Bounds from concavity in the symmetric periodic Anderson model on the dimerized chain at n = 2

Spin-½ electrons move on an infinite one-dimensional lattice with sites A and B in each cell. Each site i also has a second orbital, labelled i′. Each cell's bonds, with the far end's cell offset in brackets, are of two types:
  α (strong): A–B, with t = 1
  β (weak): B–A(1), with t = 0.8
Each site has two bonds.

  H = −Σ_bonds t T_ij + Σ_sites [(U₂/2) q_i′² − v T_ii′],

with T_ij = Σ_σ (c†_iσ c_jσ + h.c.) and q_i = n_i − 1. Here U₂ = 8 and v = 0.75. There are n = 2 electrons per site, or 4 per cell, and e is the ground-state energy per site. Let x = 0.8 be the hopping on the β bonds. What do energy bounds at other values of x prove about w = ⟨∂H/∂x⟩ per site, in any ground state at x = 0.8?

Bounds on e and w are rounded outwards (lower ones down, upper ones up). Gaps come from the printed numbers.

Here w = −0.5⟨T_ij on β bonds⟩, averaged over equivalent terms. The ground state at x = 0.8 is a trial state at any other x, so e(x) ≤ e(0.8) + (x − 0.8)w. A lower bound at a larger x therefore limits w from below, and one at a smaller x from above.

Lower bounds come from Anderson's argument. In a symmetry-averaged state equivalent terms have equal means, so one cell of H has the same mean as any cluster operator h with the same total coefficient for each type of term. That mean is at least the lowest level of h over all particle numbers, or the sum of these if several clusters share h. All sites are equivalent. The coefficients are optimized on the sites A0 B0 (I) and B0 A1 (II), and then on A0 B0 A1 B1, there with T_ij and S_i·S_j allowed on further pairs (S_i the spin at i), in 6 s a point. Sites are named by position, so B1 is site B of cell 1. Upper bounds are from matrix-product states of bond dimension up to 56. The gap between the two is given relative to the energy that the upper bound gains over uncorrelated sites, filled at random so as to minimize just the on-site terms.

At x = 0.8, with sites numbered from 1 as listed, the coefficients on two sites round to
  h on I = −0.83(T_11′ + T_22′)/2 − T_12 + 4.44(q_1′² + q_2′²)/2.
  h on II = −0.67(T_11′ + T_22′)/2 − 0.8 T_12 + 3.56(q_1′² + q_2′²)/2.
With 0, 1, 2, … electrons the lowest levels are about 4.44, 2.09, −0.19, −1.31, −2.118, −1.31, −0.19, 2.09, 4.44 on I; 3.56, 1.68, −0.15, −1.05, −1.696, −1.05, −0.15, 1.68, 3.56 on II. The proved minima give e ≥ [−2.1181 − 1.6962]/2 ≥ −1.908.

At x = 1.6, the coefficients on two sites round to
  h on I = −0.58(T_11′ + T_22′)/2 − T_12 + 3.08(q_1′² + q_2′²)/2.
  h on II = −0.92(T_11′ + T_22′)/2 − 1.6 T_12 + 4.92(q_1′² + q_2′²)/2.
The levels are about 3.08, 1.41, −0.18, −1.25, −2.071, −1.25, −0.18, 1.41, 3.08 on I; 4.92, 2.26, −0.28, −2.00, −3.311, −2.00, −0.28, 2.26, 4.92 on II. The proved minima give e ≥ [−2.0707 − 3.3112]/2 ≥ −2.691.

The table's other lower bounds, including all those on 4 sites, come from separate certificates that are not shown. Unless stated otherwise, what follows uses the better lower bound in each row.
x | lower bound, 2 sites | lower bound, 4 sites | upper bound | uncorrelated sites | gap
0 | −1.138 | −1.138 | – | – | –
0.2 | −1.327 | −1.156 | – | – | –
0.4 | −1.520 | −1.209 | −1.176 | −0.500 | 4.9%
0.6 | −1.713 | −1.293 | – | – | –
0.8 | −1.908 | −1.403 | −1.298 | −0.500 | 13%
1.2 | −2.299 | −1.675 | – | – | –
1.6 | −2.691 | −1.992 | −1.870 | −0.500 | 8.9%
2.4 | −3.480 | −2.692 | – | – | –
3.2 | −4.272 | −3.434 | – | – | –

The chords from x = 0.8 are:
  to 0: w ≤ (−1.298 + 1.138)/0.8 ≤ −0.200
  to 0.2: w ≤ (−1.298 + 1.156)/0.6 ≤ −0.236
  to 0.4: w ≤ (−1.298 + 1.209)/0.4 ≤ −0.222
  to 0.6: w ≤ (−1.298 + 1.293)/0.2 ≤ −0.025
  to 1.2: w ≥ (−1.675 + 1.298)/0.4 ≥ −0.943
  to 1.6: w ≥ (−1.992 + 1.298)/0.8 ≥ −0.868
  to 2.4: w ≥ (−2.692 + 1.298)/1.6 ≥ −0.872
  to 3.2: w ≥ (−3.434 + 1.298)/2.4 ≥ −0.890
So −0.868 ≤ w ≤ −0.236, from x = 1.6 and 0.2. The trial state has −0.429 (uncertified). With two sites the range is −1.240 to −0.200. The short chord to 1.2 is not the best, and over so small a step the gap 0.105 amounts to 0.26 in w.

At x = 0.4 the best chords go to 0.8 and 0.2: w ≥ (−1.403 + 1.176)/0.4 ≥ −0.568 and w ≤ (−1.176 + 1.156)/0.2 ≤ −0.100, against −0.197 in the trial state.
At x = 1.6 the best chords go to 3.2 and 0.8: w ≥ (−3.434 + 1.870)/1.6 ≥ −0.978 and w ≤ (−1.870 + 1.403)/0.8 ≤ −0.583, against −0.869 in the trial state.
Thus w falls by at least 0.015 from x = 0.4 to 1.6. Concavity also fills in the table: e(1) is at least the average of −1.403 and −1.675, so at least −1.539, and at most −1.298 + 0.2 × (−0.236) ≤ −1.345.